The Ising ferromagnet in a field on a three-dimensional net with coordination 4, from its Lee–Yang zeros

The infinite net has sites A to E in each cell (r₁,r₂,r₃). The bonds are A–B, A–B(0,−1,0), A–C, A–C(0,−1,−1), B–D(1,0,0), B–D(1,0,−1), C–E, C–E(0,0,−1), D–E, D–E(0,−1,0) and their translates, where a bare letter means cell 0. Relative to all spins up, each bond of unlike spins has weight u = e^(−2βJ) = 3/5, and each down spin z = e^(−2βh) = 1/3. Bound p = lim (ln Z)/N per site.

Bounds, including that on the zeros' angle, are rounded outwards (lower ones down, upper ones up). Gaps come from the printed numbers.

By Lee and Yang all zeros lie at z = e^(iθ), so p is the mean of g(x) = ½ ln(4/9 + (1/3)x) over x = 2 − 2cos θ in [0, 4], and g's derivatives alternate in sign. The cluster expansion p = Σ bₖzᵏ gives cₖ = ⟨cos kθ⟩ = −k bₖ, and then ⟨x⟩ = 2 − 2c₁, ⟨x²⟩ = 6 − 8c₁ + 2c₂, and so on.

A cell has five sites of coordination 4, ten bonds, no triangles and no four-rings. Expanding the density of down spins on Weitz's tree of self-avoiding walks gives:
b₁ = u⁴, so c₁ = −81/625
b₂ = 2u⁶ − (5/2)u⁸, so c₂ ≈ −0.1026
b₃ = 6u⁸ − 16u¹⁰ + (31/3)u¹², so c₃ ≈ −0.07957
b₄ = 22u¹⁰ − 91u¹² + 122u¹⁴ − (213/4)u¹⁶, so c₄ ≈ −0.06208
b₅ = 91u¹² − 512u¹⁴ + 1054u¹⁶ − 944u¹⁸ + (1556/5)u²⁰, so c₅ ≈ −0.04857
b₆ = (7/5)u¹² + (1998/5)u¹⁴ − 2886u¹⁶ + (24236/3)u¹⁸ − 11067u²⁰ + (37228/5)u²² − (59173/30)u²⁴, so c₆ ≈ −0.03909
The next cₖ are about −0.0309, −0.0239, −0.0178, −0.0125, −0.00770.

For k = 0, 1, …, the moments mₖ = ⟨xᵏ⟩ begin 1, 1412/625, 533712/78125, then about 22.8154, 79.9162, 287.815. The means of (4 − x)xᵏ begin 1088/625, 172288/78125, then about 4.51063, 11.3455, 31.8500. These means, and the rules and series below, use the unrounded cₖ.

A Gauss, Radau or Lobatto rule replaces the spectrum by a few weighted nodes with the same moments up to order K, fixing none, one or both ends of x's range as nodes. The others are the roots of a polynomial that is orthogonal under the weight which vanishes at those ends. The rule integrates a Hermite interpolant of g, whose remainder has one sign, so rules with a node at 0 give lower bounds and the others upper bounds.
K = 1: Lobatto gives (272/625) g(0) + (353/625) g(4) ≈ −0.176 + 0.162, so p ≥ −0.014.
   Gauss gives g(1412/625), so p ≤ 0.091.
K = 2: Radau gives 0.2529 g(0) + 0.7471 g(3.024) ≈ −0.103 + 0.139, so p ≥ 0.036.
   Radau gives 0.63691 g(1.2668) + (659/1815) g(4) ≈ −0.0456 + 0.1045, so p ≤ 0.059.
K = 3: Lobatto gives 0.16565 g(0) + 0.55161 g(2.0454) + 0.28274 g(4) ≈ −0.0672 + 0.0328 + 0.0813, so p ≥ 0.0469.
   Gauss, from the roots of x² − 4.273x + 2.822, gives 0.4535 g(0.8164) + 0.54648 g(3.4566) ≈ −0.07557 + 0.12785, so p ≤ 0.0523.
K = 4: Radau, from the roots of x² − 5.063x + 5.211, gives 0.1159 g(0) + 0.4324 g(1.437) + 0.4517 g(3.626) ≈ −0.0470 − 0.0172 + 0.1135, so p ≥ 0.0493.
   Radau, from the roots of x² − 3.280x + 1.564, gives 0.34392 g(0.57906) + 0.43434 g(2.7009) + 0.22174 g(4) ≈ −0.0774 + 0.0643 + 0.0638, so p ≤ 0.0507.

Gaps are relative to the last row's midpoint, p ≈ 0.0501, and K = 9 is skipped.
K | p ≥ | p ≤ | gap/p
5 | 0.04990 | 0.05028 | 0.76%
6 | 0.05006 | 0.05018 | 0.24%
7 | 0.050110 | 0.050140 | 0.060%
8 | 0.0501227 | 0.0501315 | 0.018%
10 | 0.05012745 | 0.05012821 | 0.0015%
11 | 0.05012776 | 0.05012800 | 0.00048%
These rules and 11 exact moments took 6 s. Up to K = 1 the lower rules don't beat the trivial p ≥ 0. The cluster expansion begins with about 0.04320 + 0.005702 + 0.0009824 + 0.0001916 ≈ 0.05008. Over a range of z, K = 8 gives:
z | p ≥ | p ≤
1/10 | 0.013501 | 0.013502
1/4 | 0.036093 | 0.036095
1/3 | 0.050122 | 0.050132
1/2 | 0.08218 | 0.08248
3/4 | 0.1405 | 0.1489
9/10 | 0.169 | 0.207

The magnetization is M = ⟨(8/9)/(4/9 + (1/3)x)⟩. That function's derivatives have the opposite signs, so the K = 11 rules swap sides and give 0.8828162 ≤ M ≤ 0.8828216. The lowest node of the upper rule for p, x = 0.166, proves that zeros come within 0.411 radians of z = 1.